Delsarte–Yudin bounds for 90 particles on the sphere S² with the double-Gaussian potential exp(−4r²) − 0.5 exp(−12r²)

N = 90 classical particles lie on the unit sphere in ℝ³, and r is the chord between two. The energy E sums exp(−4r²) − 0.5 exp(−12r²) over all 4005 pairs, and E₀ is its minimum. Particles may coincide.

Bounds are rounded outwards (lower ones down, upper ones up). Gaps and the slack on the trial come from the printed bounds, and shares of the slack are rounded so that they add up.

Write exp(−4r²) − 0.5 exp(−12r²) as f(t), with t = x·y = 1 − r²/2. The zonal polynomials of S² are P₁ = t, P₂ = (3t² − 1)/2, P₃ = (5t³ − 3t)/2, P₄ = (35t⁴ − 30t² + 3)/8, P₅ = (63t⁵ − 70t³ + 15t)/8, … By the addition theorem, each structure factor S_k = 1 + (1/45) Σ_pairs P_k(t) is a sum of squares. For h = Σ c_k P_k,
E = 4050 c₀ − 45 h(1) + Σ_pairs (f − h) + 45 Σ_(k≥1) c_k S_k,
so E₀ ≥ 4050 c₀ − 45 h(1) if h ≤ f and c₁, c₂, … ≥ 0. Numerically f = 0.0521 + 0.134 P₁ + 0.164 P₂ + 0.143 P₃ + 0.0926 P₄ + 0.0405 P₅ + 0.00222 P₆ − 0.0186 P₇ − 0.0256 P₈ − 0.0244 P₉ + … The negative P₇ term rules out h = f.

Linear programs find h, and interval arithmetic proves h ≤ f. The dual optimum (uncertified) gives a particle w partners at each contact point t, and its first negative S_k shows the least degree worth trying next.
degree | t (w) with w ≥ 0.01 | f(t) | lower bound | next S_k ≤ −0.002 (k ≤ 30) | seconds
1 | −0.011 (89) | 0.0003 | 1 | S₂ = −43 | 0.05
2 | −1 (22.2), 0.318 (66.8) | 1×10⁻⁷, 0.004 | 12 | S₃ = −48 | 0.06
3 | −0.582 (44.5), 0.559 (44.5) | 3×10⁻⁶, 0.029 | 58.8 | S₄ = −33 | 0.06
4 | −1 (9.9), −0.299 (45.6), 0.67 (33.6) | 1×10⁻⁷, 3×10⁻⁵, 0.071 | 107.5 | S₅ = −35 | 0.06
5 | −0.794 (22.9), −0.081 (37.1), 0.662 (26.1), 1 (2.9) | 6×10⁻⁷, 0.0002, 0.067, 0.5 | 143.91 | S₆ = −15 | 0.04
7 | −1 (3.6), −0.707 (22), −0.077 (32.6), 0.616 (26.8), 1 (4.1) | 1×10⁻⁷, 1×10⁻⁶, 0.0002, 0.046, 0.5 | 147.81 | S₉ = −10 | 0.09
9 | −0.941 (6.7), −0.659 (20), −0.063 (31.6), 0.619 (26.6), 1 (4) | 2×10⁻⁷, 2×10⁻⁶, 0.0002, 0.047, 0.5 | 147.94 | S₁₀ = −11 | 0.06
12 | −1 (0.95), …, −0.231 (18.6), 0.028 (17.1), 0.615 (26.4), 1 (4.1) | 1×10⁻⁷, …, 5×10⁻⁵, 0.0004, 0.046, 0.5 | 148.32 | S₁₈ = −0.035 | 0.07
30 | −0.999 (0.93), …, −0.224 (10.7), 0.027 (17), 0.615 (26.5), 1 (4.1) | 1×10⁻⁷, …, 6×10⁻⁵, 0.0004, 0.046, 0.5 | 148.32 | – | 0.1

The best of 300 descents puts the particles on 20 sites, to within r = 0.02: 10 sites holding 5 and 10 sites holding 4. Between sites t runs from −0.999 to 0.724. Its S_k start 0.0022, 0.0029, 0.0097, 0.0094, 0.11, 0.59, 5.7, 20, 4.0. Its verified energy gives 148.32 ≤ E₀ ≤ 150.98. Random positions average 208.59, so the correlation energy (the amount that the upper bound saves) is 57.61. Relative to the correlation energy, the gap is 260% at degree 1, 241% at 2, 160% at 3, 75% at 4, 12% at 5, 5.5% at 7, 5.3% at 9, 4.6% at 12 and 4.6% at 30.

A short certificate is exactly
h = 0.04199 + 0.1084 P₁ + 0.1311 P₂ + 0.111 P₃ + 0.0694 P₄ + 0.0306 P₅ + 0.0075 P₆,
with h ≤ f proved on 16 subintervals. It has h(1) = 0.49999 against f(1) = 0.5, so E₀ ≥ 147.55. Its slack on the trial is 3.43. From unrounded values, the S_k supply 13.3% of that, including S₅ (4.4%) and S₆ (5.8%). The table shares out the rest, assigning the trial's pairs to the nearest local minimum of f − h.
t | P₁, P₂, P₃, P₄, P₅, P₆ | f | h | pairs | share of slack
−1 | −1, 1, −1, 1, −1, 1 | 1×10⁻⁷ | −0.00001 | 241 | 1.6%
−0.706 | −0.706, 0.248, 0.179, −0.407, 0.374, −0.145 | 1×10⁻⁶ | −0.00008 | 986 | 5.1%
−0.078 | −0.078, −0.491, 0.116, 0.352, −0.142, −0.273 | 0.00018 | 0.00009 | 1509 | 22.5%
0.616 | 0.616, 0.069, −0.34, −0.418, −0.192, 0.132 | 0.04628 | 0.04624 | 1109 | 57.4%
1 | 1, 1, 1, 1, 1, 1 | 0.50000 | 0.49999 | 160 | 0.1%

The same h gives E₀ ≥ 0.020995N² − 0.249995N for every N.
N | lower | trial's sites × occupancy | upper
88 | 140.58 | 10×5 + 8×4 + 2×3 | 144.16
89 | 144.05 | 9×5 + 8×4 + 4×3 | 148.59
90 | 147.55 | 10×5 + 10×4 | 150.98
91 | 151.11 | 1×6 + 11×5 + 6×4 + 2×3 | 154.97
92 | 154.70 | 11×5 + 7×4 + 3×3 | 159.46

Must particles come close? If all pairs have r ≥ r₀, h ≤ f is only needed there, and degree 30 gives E ≥ 148.57 for r₀ = 0.02, E ≥ 149.86 for r₀ = 0.05 and E ≥ 154.54 for r₀ = 0.1. The last exceeds the upper bound, so every ground state has a pair with r < 0.1.